Comparing two shapes by bounds, starting from one C–N σ bond and one N–O σ bond of formaldonitrone with its H4–C–N–O dihedral at 0°

Formaldonitrone (CH₃NO, SMILES C=[NH+][O-]), with its H4–C–N–O dihedral at 0°. Bond lengths in Å: C–N 1.29; N–O 1.24. We keep 4 electrons in 4 localized RHF/6-31G* orbitals, and freeze the other 20. Filled in the mean field: 1 = σ(N–O), 2 = σ(C–N). Empty: 3 = σ*(N–O), 4 = σ*(C–N).
H = Σ h_pq E_pq + ½ Σ (pq|rs) (E_pq E_rs − δ_qr E_ps), where E_pq = a†_p↑ a_q↑ + a†_p↓ a_q↓. It is defined by these rounded integrals, in millihartree, with h_pq = h_qp and (pq|rs) = (qp|rs) = (rs|pq). Any others are small, and are set to zero.
h11 = −2994, h22 = −2893, h33 = −1599, h44 = −1418, h12 = −172, h13 = −221, h14 = 18, h23 = −40, h24 = 292, h34 = 49
(11|11) = 886, (11|22) = 488, (11|33) = 792, (11|44) = 465, (22|22) = 847, (22|33) = 481, (22|44) = 727, (33|33) = 780, (33|44) = 457, (44|44) = 690
(12|12) = 16, (13|13) = 201, (14|14) = 17, (23|23) = 23, (24|24) = 160, (34|34) = 22
(11|12) = 17, (11|13) = −5, (11|14) = 16, (11|23) = 38, (11|24) = −118, (11|34) = 7, (22|12) = 9, (22|13) = 121, (22|14) = −23, (22|23) = −20, (22|24) = −68, (22|34) = 1, (33|12) = 9, (33|13) = −42, (33|14) = 14, (33|23) = 29, (33|24) = −116, (33|34) = 10, (44|12) = 4, (44|13) = 110, (44|14) = −17, (44|23) = −18, (44|24) = −30, (44|34) = 3
(12|13) = 15, (12|14) = −12, (12|23) = 16, (12|24) = −13, (12|34) = −14, (13|14) = −2, (13|23) = −10, (13|24) = −50, (13|34) = 10, (14|23) = −11, (14|24) = −8, (14|34) = 17, (23|24) = −5, (23|34) = −17, (24|34) = −15

H′ is for the same electrons at another shape. Formaldonitrone (CH₃NO, SMILES C=[NH+][O-]), turned about its C–N bond so that the dihedral H4–C–N–O is 55° (from 0°). Bond lengths in Å: C–N 1.29; N–O 1.24. We keep 4 electrons in 4 delocalized RHF/6-31G* orbitals, named by their main parts, and freeze the other 20. Filled in the mean field: 1 = σ(N–O) + σ(C–N), 2 = σ(N–O) − σ(C–N). Empty: 3 = σ*(N–O) − σ*(C–N), 4 = σ*(N–O) + σ*(C–N).
H′ has the same form, plus the constant 24 for the change in the energy of the nuclei and frozen electrons:
h11 = −3109, h22 = −2752, h33 = −1616, h44 = −1412, h12 = −8, h13 = −266, h14 = 89, h23 = −2, h24 = −238, h34 = −57
(11|11) = 728, (11|22) = 650, (11|33) = 659, (11|44) = 586, (22|22) = 670, (22|33) = 587, (22|44) = 624, (33|33) = 668, (33|44) = 535, (44|44) = 638
(12|12) = 179, (13|13) = 136, (14|14) = 51, (23|23) = 85, (24|24) = 130, (34|34) = 101
(11|12) = 39, (11|13) = 96, (11|14) = −40, (11|23) = −21, (11|24) = 75, (11|34) = 34, (22|12) = −31, (22|13) = 51, (22|14) = −25, (22|23) = 12, (22|24) = 75, (22|34) = 2, (33|12) = 86, (33|13) = 34, (33|14) = −49, (33|23) = −61, (33|24) = 39, (33|34) = 76, (44|12) = −69, (44|13) = 63, (44|14) = −7, (44|23) = 43, (44|24) = 75, (44|34) = −34
(12|13) = −31, (12|14) = −13, (12|23) = −68, (12|24) = −2, (12|34) = 116, (13|14) = 2, (13|23) = 51, (13|24) = 87, (13|34) = −27, (14|23) = 48, (14|24) = −31, (14|34) = −27, (23|24) = 14, (23|34) = −59, (24|34) = 24

What does the change of shape cost in the lowest singlet level? Bound it from both sides. The answer is for these Hamiltonians, not the real molecule. The exact low levels and their states were computed first, by diagonalization. No proof relies on them, but they were used to pose the problem, and help to choose where to start, which bounds to try or keep and when to stop. A ket such as |2ud0⟩ is the normalized, spin-adapted configuration with those occupations n1, n2, …, where u and d are single electrons that raise and lower the running spin by ½ (Condon–Shortley phases, creators in orbital order). Numbers are shown rounded, so 0.00 need not be exactly zero, and bounds are rounded outwards. Any number whose inputs aren't all shown comes from unrounded values, and a list of the lowest or largest may stop within a tie.

Setting up
E₁ ≤ E₂ ≤ … are the levels of H on the 20 singlet configurations of 4 electrons.
Measure energies from ⟨2200|H|2200⟩ = 2h11 + 2h22 + (11|11) + (22|22) + 4(11|22) − 2(12|12) = −2·2994 − 2·2893 + 886 + 847 + 4·488 − 2·16 = −8121. The mean field of |2200⟩, F_pq = h_pq + Σ_r n_r [(pq|rr) − ½(pr|rq)], has F11 = −1148, F22 = −1086, F33 = 723, F44 = 789, F12 = −146 and F34 = 72, with the rest at most 1 in size.
The lowest diagonal energies:
  |2200⟩ at 0
  ⟨2ud0|H|2ud0⟩ = F33 − F22 − (22|33) + 2(23|23) = 723 + 1086 − 481 + 2·23 = 1374 (σ(C–N) → σ*(N–O))
  ⟨2u0d|H|2u0d⟩ = F44 − F22 − (22|44) + 2(24|24) = 789 + 1086 − 727 + 2·160 = 1468 (σ(C–N) → σ*(C–N))
E′₁ ≤ E′₂ ≤ … are the levels of H′ on the 20 singlet configurations of 4 electrons. In the working for a level of H′, every H and integral refers to H′. The mean field of |2200⟩ in H′ has F11 = −1260, F22 = −961, F33 = 655 and F44 = 827, with the rest at most 1 in size.
The lowest diagonal energies:
  |2200⟩ at 63
  ⟨2ud0|H′|2ud0⟩ = 63 + F33 − F22 − (22|33) + 2(23|23) = 63 + 655 + 961 − 587 + 2·85 = 1262
  ⟨2u0d|H′|2u0d⟩ = 63 + F44 − F22 − (22|44) + 2(24|24) = 63 + 827 + 961 − 624 + 2·130 = 1487

Second-order estimates
A configuration with coupling r that lies Δ higher should lower a state by the gain √(Δ²/4 + r²) − Δ/2 ≈ r²/Δ. Summed gains give estimates but prove nothing:
  E₁ from |2200⟩: 0 − 15 for |0220⟩ (r = 201, Δ = 2642) − 9.5 for |2002⟩ (r = 160, Δ = 2699) − 1.6 for |uudd⟩ (r = 67.5, Δ = 2789.5) − 1.9 for the rest = −28
  E′₁ from |2200⟩: 63 − 6.4 for |0220⟩ (r = 136, Δ = 2862) − 6.4 for |2002⟩ (r = 130, Δ = 2648) − 6.2 for |udud⟩ (r = −135, Δ = 2913) − 8.1 for the rest = 36

A lower bound on E′₂
Bounds on E′₂, E′₃, E′₄ and E′₅ were sought with 128 choices of the squares to drop, and the one below was picked for a wide gap, favouring fewer states to follow. For any occupations ν, put ρ_pp = n_p − ν_p and, for p < q, ρ_pq = E_pq + E_qp. With a and b running over these pairs, H = c + Σ u_a ρ_a + W, where W = ½ Σ (a|b) ρ_a ρ_b and u_pq = h_pq + Σ_r [ν_r (pq|rr) − ½(pr|rq)]. Any part of W with a positive definite matrix is a sum of squares and can be dropped, as in Onsager's argument.
Take ν from |2200⟩, so that u_pq = F_pq + ½ Σ_r (ν_r − 1)(pr|rq):
  u11 = −1260 + ½(728 + 179 − 136 − 51) = −900
  u22 = −961 + ½(179 + 670 − 85 − 130) = −644
  u33 = 655 + ½(136 + 85 − 668 − 101) = 381
  u44 = 827 + ½(51 + 130 − 101 − 638) = 548
  u24 = 0 + ½(−13 + 75 + 59 − 75) = 23
  u12 = −6, u13 = 10.5, u14 = −3, u23 = 8, u34 = −14
There W has the mean ½ Σ (pq|pq)⟨ρ_pq²⟩ = 136 + 51 + 85 + 130 = 402, so c = −339. The matrix (a|b) is positive definite, by an exact check, so W ≥ 0. That leaves the one-electron operator 2749 + Σ u_pq E_pq. Rotating the orbitals to diagonalize u turns its diagonal into −900.2, −644.4, 380.0 and 549.6. The lowest fillings in this sector:
  2200, one singlet: 2749 − 2·900.2 − 2·644.4 = −340.2
  2110, one singlet: −340.2 + 644.4 + 380.0 = 684.2
  2101, one singlet: −340.2 + 644.4 + 549.6 = 853.8
So E′₁ ≥ −341 and E′₂ ≥ 684.

A trial state for E′₁
Let ψ be the normalized lowest state in a trial space of selected configurations, with the mean μ (an upper bound), the residual r = (H − μ)ψ and the variance σ² = |r|². Select |2200⟩. Then μ = 63.0 and σ² = 75500. If the first level is E and the second is at least β > μ, then ⟨(H − E)(H − β)⟩ ≥ 0 gives Temple's bound E ≥ μ − σ²/(β − μ), whose last term is the loss. With β = 684, E′₁ ≥ 63.0 − 75500/621 = −59.

A lower bound on E₂
Bounds on E₂, E₃, E₄ and E₅ were sought with 300 choices of the squares to drop, and the one below was picked for a wide gap, favouring fewer states to follow. Another on E₂ reached β = 663 (computed), but the simpler proof is kept.
Take ν from |2200⟩, so that u_pq = F_pq + ½ Σ_r (ν_r − 1)(pr|rq):
  u11 = −1148 + ½(886 + 16 − 201 − 17) = −806
  u22 = −1086 + ½(16 + 847 − 23 − 160) = −746
  u33 = 723 + ½(201 + 23 − 780 − 22) = 434
  u44 = 789 + ½(17 + 160 − 22 − 690) = 521.5
  u12 = −146 + ½(17 + 9 + 10 + 8) = −124
  u13 = 18, u14 = 6, u23 = −8.5, u24 = −16.5, u34 = 62
There W has the mean ½ Σ (pq|pq)⟨ρ_pq²⟩ = 201 + 17 + 23 + 160 = 401, so c = −401. The matrix (a|b) is positive definite, by an exact check, so W ≥ 0. That leaves the one-electron operator 2703 + Σ u_pq E_pq. Rotating the orbitals to diagonalize u turns its diagonal into −903.7, −648.9, 402.0 and 554.1. The lowest fillings in this sector:
  2200, one singlet: 2703 − 2·903.7 − 2·648.9 = −402.2
  2110, one singlet: −402.17 + 648.93 + 402.0 = 648.8
  2101, one singlet: −402.2 + 648.9 + 554.1 = 800.8
So E₁ ≥ −403 and E₂ ≥ 648.

A trial state for E₁
Select |2200⟩. Then μ = 0.0 and σ² = 75500. With β = 648, E₁ ≥ 0.0 − 75500/648 = −117. From here, aim for a window of at most 1 on E′₁ − E₁.

Now E′₁ − E₁ lies in [−59, 180], whose width has 122 from E′₁ and 117 from E₁.

Improving the trial state for E′₁
Each addition cancels its share of σ², but brings new residuals.
Candidates to add:
  |2020⟩: r = 85, Δ = 2392, gain 3.0, share 10%
  |2002⟩: r = 130, Δ = 2648, gain 6.4, share 22%
  |ud20⟩: r = −72, Δ = 2757, gain 1.9, share 7%
  |uudd⟩: r = −68, Δ = 2755, gain 1.7, share 6%
  |udud⟩: r = −135, Δ = 2913, gain 6.2, share 24%
  |0220⟩: r = 136, Δ = 2862, gain 6.4, share 24%
This step's goal is to bring the window on E′₁ below 0.46. Steps of up to six configurations were tried, but the best of each size falls short of that, so settle for a smaller one. Add all but |ud20⟩ and |uudd⟩, the best four of these for the window. Then μ = 40.0 and σ² = 14100. So E′₁ ≥ 40.0 − 14130/644 = 18.0.

Now E′₁ − E₁ lies in [18, 157], whose width has 22 from E′₁ and 117 from E₁.

Improving the trial state for E₁
Candidates to add:
  |2002⟩ (σ(C–N)² → σ*(C–N)²): r = 160, Δ = 2699, gain 9.5, share 34%
  |uudd⟩: r = 67.5, Δ = 2789.5, gain 1.6, share 6%
  |udud⟩: r = 61, Δ = 2464.5, gain 1.5, share 5%
  |0220⟩ (σ(N–O)² → σ*(N–O)²): r = 201, Δ = 2642, gain 15, share 54%
This step's goal is to bring the window on E₁ below 0.46. Steps of up to four configurations were tried, but the best of each size falls short of that, so settle for a smaller one. Add |2002⟩ and |0220⟩, the best two of these for the window. Then μ = −24.6 and σ² = 9270. So E₁ ≥ −24.55 − 9270/673 = −38.4.

Now E′₁ − E₁ lies in [42.5, 78.4], whose width has 22 from E′₁ and 13.9 from E₁.

Improving the trial state for E′₁
Candidates to add:
  |20ud⟩: r = 0.996·19.8 − 0.033·120 + 0.053·54 + 0.050·35 = 20, Δ = 2526, gain 0.16, share 3%
  |ud20⟩: r = −0.996·72 − 0.033·215 − 0.048·116 + 0.053·66 = −81, Δ = 2780, gain 2.4, share 46%
  |uudd⟩: r = −0.996·68 + 0.050·151 + 0.048·151 + 0.053·113 + … = −49.4, Δ = 2778, gain 0.88, share 17%
  |ud02⟩: r = 0.996·43.8 + 0.050·107 − 0.053·89 = 44.3, Δ = 3126, gain 0.63, share 14%
  |0202⟩: r = 0.996·51 + 0.0527·184 − 0.050·179 − 0.048·101 = 46.7, Δ = 3321, gain 0.66, share 15%
  |0022⟩: r = −0.053·135 − 0.050·136 − 0.0475·130 − 0.033·51 = −21.8, Δ = 5293, gain 0.090, share 3%
This step's goal is to bring the window on E′₁ below 0.46. Steps of fewer configurations were tried first, but the best of each size falls short of that. Add them all. Then μ = 34.938 and σ² = 107. So E′₁ ≥ 34.9383 − 107/649 = 34.773.

Now E′₁ − E₁ lies in [59.273, 73.339], whose width has 0.166 from E′₁ and 13.9 from E₁.

Improving the trial state for E₁
Candidates to add:
  |2020⟩: r = 0.995·23 − 0.058·22 − 0.075·16 = 20, Δ = 3392, gain 0.12, share 4%
  |20ud⟩: r = −0.995·7.07 − 0.0585·96.2 = −12.66, Δ = 2802, gain 0.057, share 2%
  |ud20⟩ (σ(N–O) σ(C–N) → σ*(N–O)²): r = 0.075·191 + 0.995·14.1 = 28.4, Δ = 2667, gain 0.30, share 9%
  |uudd⟩ (σ(N–O) σ(C–N) → σ*(N–O) σ*(C–N)): r = 0.9955·67.55 − 0.075·86.6 − 0.0585·87 = 55.7, Δ = 2814, gain 1.1, share 33%
  |udud⟩: r = 0.995·61 − 0.075·22 − 0.058·22 = 57.8, Δ = 2489, gain 1.3, share 36%
  |ud02⟩: r = 0.0585·197 + 0.995·11.3 = 22.8, Δ = 2824, gain 0.18, share 6%
  |0202⟩: r = 0.995·17 − 0.075·22 − 0.058·16 = 14.3, Δ = 3649, gain 0.056, share 2%
  |0022⟩: r = −0.075·160 − 0.058·201 = −24, Δ = 5366, gain 0.11, share 6%
This step's goal is to bring the window on E₁ below 0.77. Steps of fewer configurations were tried first, but the best of each size falls short of that. Add all but |20ud⟩ and |0202⟩, the best six of these for the window. Then μ = −27.45 and σ² = 478. So E₁ ≥ −27.453 − 478/675 = −28.17.

Result
E′₁ lies in [34.773, 34.939] and E₁ lies in [−28.17, −27.45]. So the change in energy, E′₁ − E₁, is between 34.773 + 27.45 = 62.223 and 34.939 + 28.17 = 63.109, or in [163.3, 165.7] kJ/mol. Diagonalization gives E′₁ − E₁ = 62.50 (computed).